Choosing moments to bound the energy of a nine-site piece of the square lattice in the attractive Hubbard model

The sites, with one orbital each, lie on a square grid:

 1   2   3
     4   5   6   7
             8   9

The 10 nearest-neighbour bonds are 1–2–3, 4–5–6–7, 8–9, 2–4, 3–5, 6–8 and 7–9. The Hamiltonian is H = −t Σ hᵢⱼ + U Σ nᵢ↑nᵢ↓, where hᵢⱼ = Σσ (c†ᵢσ cⱼσ + h.c.) hops along a bond. Here t = 1 and U = −2, so energies are in units of t.

E₀ is the lowest energy of this finite lattice model with nine electrons. Which of 11 families of constraints raise a lower bound on it most?

Bounds are rounded outwards (lower ones down, upper ones up), and in the table of candidates, shares between 1.5% and 2% are rounded down. Unless stated otherwise, gaps and percentages come from the printed numbers.

The one-electron levels are ±2.384, ±1.908, ±0.823 and 0 (three times), so nine free electrons leave an open shell, with three in the three orbitals at 0, at a total of −10.23. With the interaction, the best determinant found gives E₀ ≤ −15.2268, and a Lanczos vector of spin 1/2 over 15,876 determinants gives E₀ ≤ −15.6694. Their difference, 0.4426, serves as the correlation energy.

A ground state chosen with total Sᶻ = ½ makes the matrix ⟨A†B⟩ positive semidefinite for A, B in any list of operators, and has ⟨A†(Σnᵢ − 9)⟩ = ⟨A†(Sᶻ − ½)⟩ = 0, so the least ⟨H⟩ under these conditions is a lower bound. The first list has 1, cᵢσ, nᵢ, nᵢ↑nᵢ↓, cᵢ↑cᵢ↓, the spins Sᵢ and their adjoints. Averaging over particle–hole conjugation and the four permutations of the sites that preserve H leaves 196 unknown moments, and the bound is −18.2291, which up to rounding is the free value plus U for four pairs. No state has the optimal moments found. They make site 2 empty, single and double with probabilities p₀ = 0.4999, p₁ = 0.0002 and p₂ = 0.4999, for which Cauchy–Schwarz limits √(⟨h₁₂⟩² + ⟨h₂₃⟩² + ⟨h₂₄⟩²) to √(8p₁)(√p₀ + √p₂) = 0.06, yet they have √(1.530² + 0.842² + 0.842²) = 1.94.

At site 2 the equations of motion are
  [c₂↑, H] = −c₁↑ − c₃↑ − c₄↑ − 2n₂↓c₂↑,
  [n₂↓c₂↑, H] = −2n₂↓c₂↑ − (n₂↓c₁↑ − S⁻₂c₁↓ + c†₁↓c₂↑c₂↓) − (n₂↓c₃↑ − S⁻₂c₃↓ + c†₃↓c₂↑c₂↓) − (n₂↓c₄↑ − S⁻₂c₄↓ + c†₄↓c₂↑c₂↓).
They suggest some of these 11 candidates, each taken together with adjoints, spin-rotated images and i ↔ j:
- Hubbard operators: nᵢ↓cᵢ↑ on the 9 sites
- bond hops: c†ᵢσ cⱼσ′ on the 10 bonds
- spin-dressed electrons: Sᶻᵢcⱼ↑ + S⁻ᵢcⱼ↓ on the 10 bonds
- charge-dressed electrons: nᵢcⱼ↑ on the 10 bonds
- pair-dressed holes: c†ⱼ↓cᵢ↑cᵢ↓ on the 10 bonds
- assisted hops: Σσ (nᵢ,−σ − ½)c†ᵢσ cⱼσ on the 10 bonds
- distant pair dressings: c†ₖ↓cᵢ↑cᵢ↓ on the 10 pairs i, k two bonds apart
- distant pairs: cᵢσ cₖσ′ on the 10 pairs i, k two bonds apart
- three-site operators: the spin-½ parts of c†cc, one factor per site, on the 14 connected triples
- two-site density matrices: ρ ⪰ 0 on the 10 bonds
- stationarity conditions: ⟨[H, A†B]⟩ = 0, true of any eigenstate, for A and B of the form cᵢ↑ or nᵢ↓cᵢ↑

Each round tries every candidate left. The table gives the share of the remaining gap that it closes, and the best is kept. A row ends when its family is kept, and too large means over 3500 moments. We stop after six rounds. Figures for sets whose bounds aren't printed use unrounded values.

candidate | round 1 | round 2 | round 3 | round 4 | round 5 | round 6
Hubbard operators | 68%
bond hops | 43% | 0.2% | 9% | 4% | 21% | 12%
spin-dressed electrons | 32% | 8% | 6% | 6% | 36%
charge-dressed electrons | 0% | 20% | 35%
pair-dressed holes | 0% | 13% | 19% | 34% | 33% | too large
assisted hops | 27% | 0% | 1.6% | 1.5% | 4% | too large
distant pair dressings | 0% | 26%
distant pairs | 0% | 0% | 1% | 0.1% | 0% | 0%
three-site operators | 0% | 15% | 23% | 42%
two-site density matrices | 24% | 0.4% | 2% | 0.3% | 3% | 2%
stationarity conditions | 0% | 0.3% | 0.4% | 1% | 5% | 4%

round | added | moments | largest block | seconds for the kept set | E₀ ≥ | gap/correlation energy
1 | Hubbard operators | 263 | 14 | 0.09 | −16.4885 | 185%
2 | distant pair dressings | 467 | 26 | 0.2 | −16.2786 | 138%
3 | charge-dressed electrons | 787 | 38 | 0.4 | −16.0648 | 89%
4 | three-site operators | 2799 | 80 | 11 | −15.8997 | 52%
5 | spin-dressed electrons | 3356 | 92 | 19 | −15.8165 | 33%
6 | bond hops | 3455 | 92 | 20 | −15.7991 | 29%

The distant pair dressings work together with the Hubbard operators: they raise the bound by under 0.001 in round 1, but by 0.2099 in round 2. Once the Hubbard operators are in, the gain from bond hops falls from 1.097 to 0.001. Leaving one family out of the final set multiplies its gap by 2.6 (Hubbard operators), 1.37 (distant pair dressings), 2.1 (charge-dressed electrons), 2.7 (three-site operators), 1.41 (spin-dressed electrons) and 1.13 (bond hops).

Here are some uncertified moments of the optima found, beside the symmetry-averaged trial state's. Spin correlations are left out where the energy needn't fix them yet.

moment | round 1 | round 2 | round 6 | trial state
⟨n₁↑n₁↓⟩ | 0.399 | 0.382 | 0.360 | 0.333
⟨n₂↑n₂↓⟩ | 0.321 | 0.313 | 0.312 | 0.307
⟨n₃↑n₃↓⟩ | 0.401 | 0.401 | 0.368 | 0.365
⟨n₅↑n₅↓⟩ | 0.331 | 0.316 | 0.308 | 0.298
⟨n₆↑n₆↓⟩ | 0.355 | 0.341 | 0.312 | 0.281
⟨h₁₂⟩ | 1.371 | 1.375 | 1.384 | 1.435
⟨h₂₃⟩ | 0.843 | 0.832 | 0.814 | 0.796
⟨h₃₅⟩ | 0.956 | 0.936 | 0.914 | 0.924
⟨h₅₆⟩ | 1.018 | 1.063 | 1.120 | 1.110
⟨h₆₇⟩ | 0.848 | 0.827 | 0.811 | 0.805
⟨S₁·S₂⟩ | – | – | −0.126 | −0.132
⟨S₂·S₃⟩ | – | – | −0.049 | −0.049
⟨S₃·S₅⟩ | – | – | −0.060 | −0.064
⟨S₅·S₆⟩ | – | – | −0.082 | −0.079

The mean occupations per one-electron orbital, each rounded on its own, are:

level | round 1 | round 2 | round 6 | trial state
−2.384 | 1.988 | 1.977 | 1.958 | 1.962
−1.908 | 1.975 | 1.966 | 1.944 | 1.949
−0.823 | 1.839 | 1.854 | 1.890 | 1.903
0.000 | 1.000 | 1.000 | 1.000 | 1.000
0.823 | 0.161 | 0.146 | 0.110 | 0.097
1.908 | 0.025 | 0.034 | 0.056 | 0.051
2.384 | 0.012 | 0.023 | 0.042 | 0.038

With the multipliers checked in interval arithmetic, the families kept give −15.7991 ≤ E₀ ≤ −15.6694. For other values of U, here is the bracket with the first list and Hubbard operators, and the share of it that one more family closes.

U | −8 | 1 | 2 | 4 | 8 | 16
E₀ ≤ | −36.527 | −8.489 | −7.066 | −5.056 | −3.058 | −1.647
E₀ ≥ | −38.355 | −8.844 | −7.699 | −5.983 | −3.958 | −2.242
bond hops | 1% | 0% | 0% | 0% | 0.1% | 0%
spin-dressed electrons | 11% | 69% | 66% | 63% | 63% | 64%
charge-dressed electrons | 32% | 5% | 7% | 9% | 11% | 9%
pair-dressed holes | 22% | 4% | 4% | 4% | 4% | 2%
assisted hops | 12% | 0% | 0% | 0% | 0% | 0%
distant pair dressings | 21% | 20% | 13% | 6% | 2% | 0.2%
distant pairs | 0% | 0% | 0% | 0% | 0% | 0%
three-site operators | 7% | 12% | 13% | 12% | 7% | 3%
two-site density matrices | 23% | 0% | 0% | 0% | 0.2% | 0.4%
stationarity conditions | 0.3% | <0.1% | 0.1% | 0.1% | 0.2% | 0.4%